Free energy of a sixteen-vertex model on the square lattice

Each edge of the infinite square lattice is empty (0) or carries a bond (1). A vertex has Boltzmann weight 3 with no bond; 2 with one bond or two bonds in line; 1 with three bonds; and is otherwise forbidden. Bound κ = lim Z^(1/N), where Z sums these weights on a rectangle of N vertices, with the outgoing edges free. The free energy per vertex is −kT ln κ.

Bounds are rounded outwards (lower ones down, upper ones up), and the gaps between them come from the printed numbers.

Let λₙ and μₙ be the growth factors of Z per row on an open strip and on a cylinder, with rows of n vertices. Building Z column by column instead uses a matrix S that is symmetric, because the weights are mirror symmetric. Rayleigh's principle for S, with half of a strip as trial vector, gives κ^(n−m) ≥ λₙ/λₘ for even m < n, and tr Sⁿ gives κⁿ ≤ μₙ for even n (Calkin–Wilf).

Each growth factor is the top eigenvalue of a transfer matrix T, in which a row stands for the n edges that lead to the next. Rows equivalent under spatial symmetry form one class. Entry (i, j) sums the weights of all rows of class j that can follow one of class i. Rows that are forbidden, or that nothing can follow, are left out.

With no vertices a row is one free edge, so λ₀ = 2.
Strip of 1, on 0, 1: T = [9 3; 3 4], so λ₁ = (13 + √61)/2 ≈ 10.405.
Strip of 2, on 00, 01, 11: T = [41 28 5; 14 24 7; 5 14 10] has the characteristic factor x³ − 75x² + 1119x − 3262, so λ₂ ≈ 56.085.
Cylinder of 2, joined both ways round, on 00, 01, 11: T = [21 16 5; 8 15 4; 5 8 6] has the characteristic factor x³ − 42x² + 346x − 715, so μ₂ ≈ 31.838.
Strip of 3, on 000, 001, 010, 011, 101, 111: T = [187 128 66 48 22 9; 64 109 24 43 30 13; 66 48 90 66 9 12; 24 43 33 59 13 17; 22 60 9 26 41 19; 9 26 12 34 19 24] maps (40, 20, 21, 11, 10, 6) to (12228, 6095, 6378, 3394, 3079, 1840), so 6378/21 ≤ λ₃ ≤ 3394/11. Numerically, λ₃ ≈ 305.49.
Cylinder of 3, on 000, 001, 011, 111: T = [95 102 42 9; 34 74 45 8; 14 45 41 11; 9 24 33 14] maps (9, 5, 3, 2) to (1509, 827, 496, 328), so 328/2 ≤ μ₃ ≤ 1509/9. Numerically, μ₃ ≈ 166.35.
Strip of 4, on 0000, 0001, 0010, 0011, 0101, 0110, 0111, 1001, 1011, 1111: T = [853 584 604 220 208 116 88 100 76 17; 292 497 214 194 180 44 81 136 106 25; 302 214 528 195 186 160 119 38 69 22; 110 194 195 232 116 58 104 54 99 31; 104 180 186 116 211 61 111 52 96 32; 116 88 320 116 122 221 160 17 44 29; 44 81 119 104 111 80 142 25 63 41; 100 272 76 108 104 17 50 185 148 37; 38 106 69 99 96 22 63 74 138 45; 17 50 44 62 64 29 82 37 90 58] maps (56, 28, 30, 16, 15, 17, 9, 14, 8, 5) to (93737, 46846, 49639, 26519, 25157, 28178, 15328, 23482, 13496, 8383), so 49639/30 ≤ λ₄ ≤ 15328/9. Numerically, λ₄ ≈ 1669.1.
Cylinder of 4, on 0000, 0001, 0011, 0101, 0111, 1111: T = [433 616 240 112 104 17; 154 386 216 102 117 16; 60 216 194 68 120 21; 56 204 136 121 126 20; 26 117 120 63 122 26; 17 64 84 40 104 34] maps (46, 25, 15, 14, 9, 6) to (41524, 22551, 13228, 12664, 8057, 5342), so 13228/15 ≤ μ₄ ≤ 12664/14. Numerically, μ₄ ≈ 899.17.

Each eigenvalue lies between a Rayleigh quotient and the largest ratio (Tv)ᵢ/vᵢ of a positive vector (Collatz–Wielandt), and what follows uses those enclosures unrounded, or the exact values. The table skips some odd n, takes the best m, and gives the least gap so far in ln κ over the estimated entropy, Δ ≈ 0.932 per vertex.
n | m | κ ≥ | κ ≤ | gap/Δ | time
1 | 0 | 5.2025 | – | – | <0.01 s
2 | 0 | 5.2955 | 5.6425 | 6.8% | <0.01 s
3 | 2 | 5.4468 | – | 3.8% | <0.01 s
4 | 2 | 5.4552 | 5.4760 | 0.41% | <0.01 s
5 | 4 | 5.4683 | – | 0.15% | <0.01 s
6 | 4 | 5.4690 | 5.4706 | 0.031% | <0.01 s
8 | 6 | 5.47018 | 5.47031 | 0.0025% | <0.01 s
10 | 8 | 5.4702801 | 5.4702893 | 0.00018% | <0.01 s
12 | 10 | 5.47028782 | 5.47028857 | 1.5×10⁻⁵% | 0.03 s
14 | 12 | 5.4702884624 | 5.4702885219 | 1.2×10⁻⁶% | 0.1 s
15 | 14 | 5.4702885119 | – | 2.0×10⁻⁷% | 0.1 s

The trial vector may also weight the states 0, 1 along each side of the strip: (5, 3) lifts √(λ₂/λ₀) from 5.2955 to 5.4682, and (5, 3) lifts √(λ₄/λ₂) from 5.45520 to 5.47015.

Altogether 5.4702885119 ≤ κ ≤ 5.4702885219, so 1.6993313594 ≤ ln κ ≤ 1.6993313613. With all weights raised to the powers 1 ∓ 0.0001, μ₁₄ gives κ ≤ 5.4698686022 and κ ≤ 5.4707084824. As ln κ is convex in that power, chords to κ ≥ 5.4702885119 bound its slope, the mean log weight per vertex: 0.767648 ≤ ⟨ln w⟩ ≤ 0.767701. So the entropy has 0.931630 ≤ ln κ − ⟨ln w⟩ ≤ 0.931684.